⁷⁰Ge in the p3/2–f5/2–p1/2 shell model with pairing and quadrupole forces

⁷⁰Ge is modelled as four protons and ten neutrons outside an inert ⁵⁶Ni core, in the finite basis of the orbits 1p3/2, 0f5/2 and 1p1/2 at ε = 0, 0.8 and 1.1 MeV. They interact only through isovector pairing of time-reversed states, with G = 0.3 MeV (so that a J = 0 pair in one orbit gains (j + ½)G), and the force −0.05 MeV·(r₁r₂/b²)² P₂(cos θ₁₂) between distinct nucleons, for oscillator orbitals of length b. Bound the ground-state energy E, the lowest of 4,206 levels.

Bounds are rounded outwards (lower ones down, upper ones up). Gaps come from the printed numbers, and each set of other percentages is rounded to sum to 100%, counting any unlisted rest.

Diagonal elements of the interaction V, in MeV:
p3/2–p3/2, J = 0…3: −0.80, −0.04, 0.12, −0.04
p3/2–f5/2, J = 1…4: −0.17, 0.05, 0.10, −0.07 (T = 0) and −0.15, −0.004, 0.15, −0.04 (T = 1)
p3/2–p1/2, J = 1, 2: −0.20, −0.04 (T = 0) and 0.20, 0.04 (T = 1)
f5/2–f5/2, J = 0…5: −1.13, −0.15, −0.02, 0.10, 0.12, −0.08
f5/2–p1/2, J = 2, 3: 0.03, −0.14 (T = 0) and −0.03, 0.14 (T = 1)
p1/2–p1/2, J = 0, 1: −0.30, 0
Between J = 0 pairs in p3/2, f5/2, p1/2, V ≈ [−0.80, −0.78, −0.71; −0.78, −1.13, −0.76; −0.71, −0.76, −0.30].

Average over all determinants of protons (p3/2)⁴, neutrons (p3/2)⁴ (f5/2)⁶. Pair counts times means of the unrounded V, isospin 0 then 1, are 10·(−0.0405) + 18·(−0.0325) for p3/2–p3/2, 12·(−0.0100) + 36·0.0100 for p3/2–f5/2 and 15·(−0.0137) for f5/2–f5/2. With Σε = 4.8, this centroid gives E ≤ 3.85.

H is the sum over 91 pairs of V + (ε₁ + ε₂)/13, whose lowest eigenvalues, with their (J, T), are at least −2.217 (0, 1), −0.426 (1, 0), −0.356 (1, 0), −0.290 (2, 0) and −0.271 (2, 1). So E ≥ 91·(−2.217) ≥ −201.75. By Yang's bound one pair state holds at most 14·12/(2·24) = 7/2 pairs, so filling the multiplets gives E ≥ (21/2)·(−2.217) + (21/2)·(−0.426) + (21/2)·(−0.356) + (35/2)·(−0.290) + 42·(−0.271) ≥ −47.95.

Minimizing ⟨H⟩ over two-body density matrices that obey necessary conditions gives a lower bound. Coupled to good angular momentum, the matrix has 63 entries, with ⟨T²⟩ ≥ 12. D, Q and G require ⟨O†O⟩ ≥ 0 for O = aa, a†a† and a†a, and T1 and T2 require ⟨O†O + OO†⟩ ≥ 0 for a†a†a† and a†a†a, in blocks labelled by the rank and isospin of O. Where a row's optimum clearly violates a block not yet imposed, one is named. The last row gives up isospin averaging, to fix exactly Z = 4 valence protons.
conditions | blocks, largest size | E ≥ | gap | violated eigenvalue | time
D | 10, 5 | −201.69 | 7320% | G(1, 0): −8.4 | 30 ms
DQ | 20, 5 | −95.90 | 3501% | G(1, 0): −4.0 | 50 ms
DG | 22, 8 | −4.15 | 189% | Q(3, 0): −0.19 | 90 ms
DQG | 32, 8 | −2.51 | 130% | T2(1/2, 1/2): −0.24 | 90 ms
+T1 | 45, 22 | −1.08 | 78% | T2(1/2, 1/2): −0.13 | 0.2 s
+T2 | 60, 66 | 0.26 | 30% | – | 1 s
+sharp Z | 64, 130 | 0.90 | 6.5% | – | 14 s
From above, Hartree–Fock (0.2 s) gives 3.85 and diagonalization (4,206 states, 0.4 s) gives 1.08. So 0.90 ≤ E ≤ 1.08 MeV, with the lower bound from the +sharp Z row, whose own certificate isn't printed. Gaps to that upper bound are shares of 2.77 MeV, the trial state's gain below the centroid.

In the trial state, the DQG certificate's squares make up its gap of 3.59 MeV (G 63%, Q 36%, D 1%). Of its 12 G blocks, these matter most. Listed, from unrounded values, are the lowest eigenvalue at the DQ optimum, the MeV lost if the block is dropped, its squares' value in the trial state, and the main transitions in its leading square (where that is well determined).
block | eigenvalue | loss | value | transitions
(1, 0) | −4.00 | 4.6 | 0.32 | 40% f5/2→f5/2, 31% f5/2→p3/2, 29% p3/2→p3/2
(3, 0) | −3.64 | 3.1 | 0.20 | 34% p1/2→f5/2, 30% f5/2→f5/2, 13% f5/2→p1/2
(2, 0) | −3.64 | 1.6 | 0.59 | 59% f5/2→p3/2, 15% f5/2→f5/2, 11% p1/2→p3/2
(5, 0) | −3.32 | 0.44 | 0.03 | 100% f5/2→f5/2
(4, 0) | −3.16 | 0.26 | 0.06 | 60% f5/2→p3/2, 40% p3/2→f5/2
(0, 0) | 3.90 | 0.25 | 0.17 | –
(1, 1) | −1.00 | 0.21 | 0.70 | 33% p1/2→p1/2, 29% f5/2→p3/2, 18% p3/2→f5/2
(2, 1) | −0.91 | 0.011 | 0.18 | 52% p1/2→p3/2, 17% f5/2→p3/2, 16% f5/2→p1/2

The orbits' occupations (uncertified), and the number of pairs in the fullest J = 0 isotriplet, with I the total spin:
optimum | p3/2 | f5/2 | p1/2 | pairs | ⟨I²⟩
DQ | 4.99 | 7.01 | 2.00 | 45.48 | −451.4
DQG | 5.16 | 7.09 | 1.76 | 3.64 | 0.0
+T1 | 5.52 | 6.96 | 1.51 | 3.55 | 0.0
+T2 | 5.98 | 6.92 | 1.10 | 3.15 | 1.5
Hartree–Fock | 8.00 | 6.00 | 0 | 3.00 | 0
diagonalization | 6.01 | 6.80 | 1.19 | 3.26 | 0

The lowest level of each of these spins, with the same H, has these two lower bounds and upper bound:
I | DQG | +T2, proton number fixed exactly | E ≤
0 | −2.51 | 0.90 | 1.08
2 | −2.38 | 1.20 | 2.54
4 | −2.00 | 1.98 | 3.27
6 | −1.26 | 3.34 | 4.71
8 | 0.07 | 5.33 | 6.36
10 | 1.89 | 8.12 | 8.13
Above the I = 0 level, I = 2 lies at 0.12 to 1.64, I = 4 lies at 0.90 to 2.37 and I = 6 lies at 2.26 to 3.81 MeV, and I = 8 and 10 lie above it too.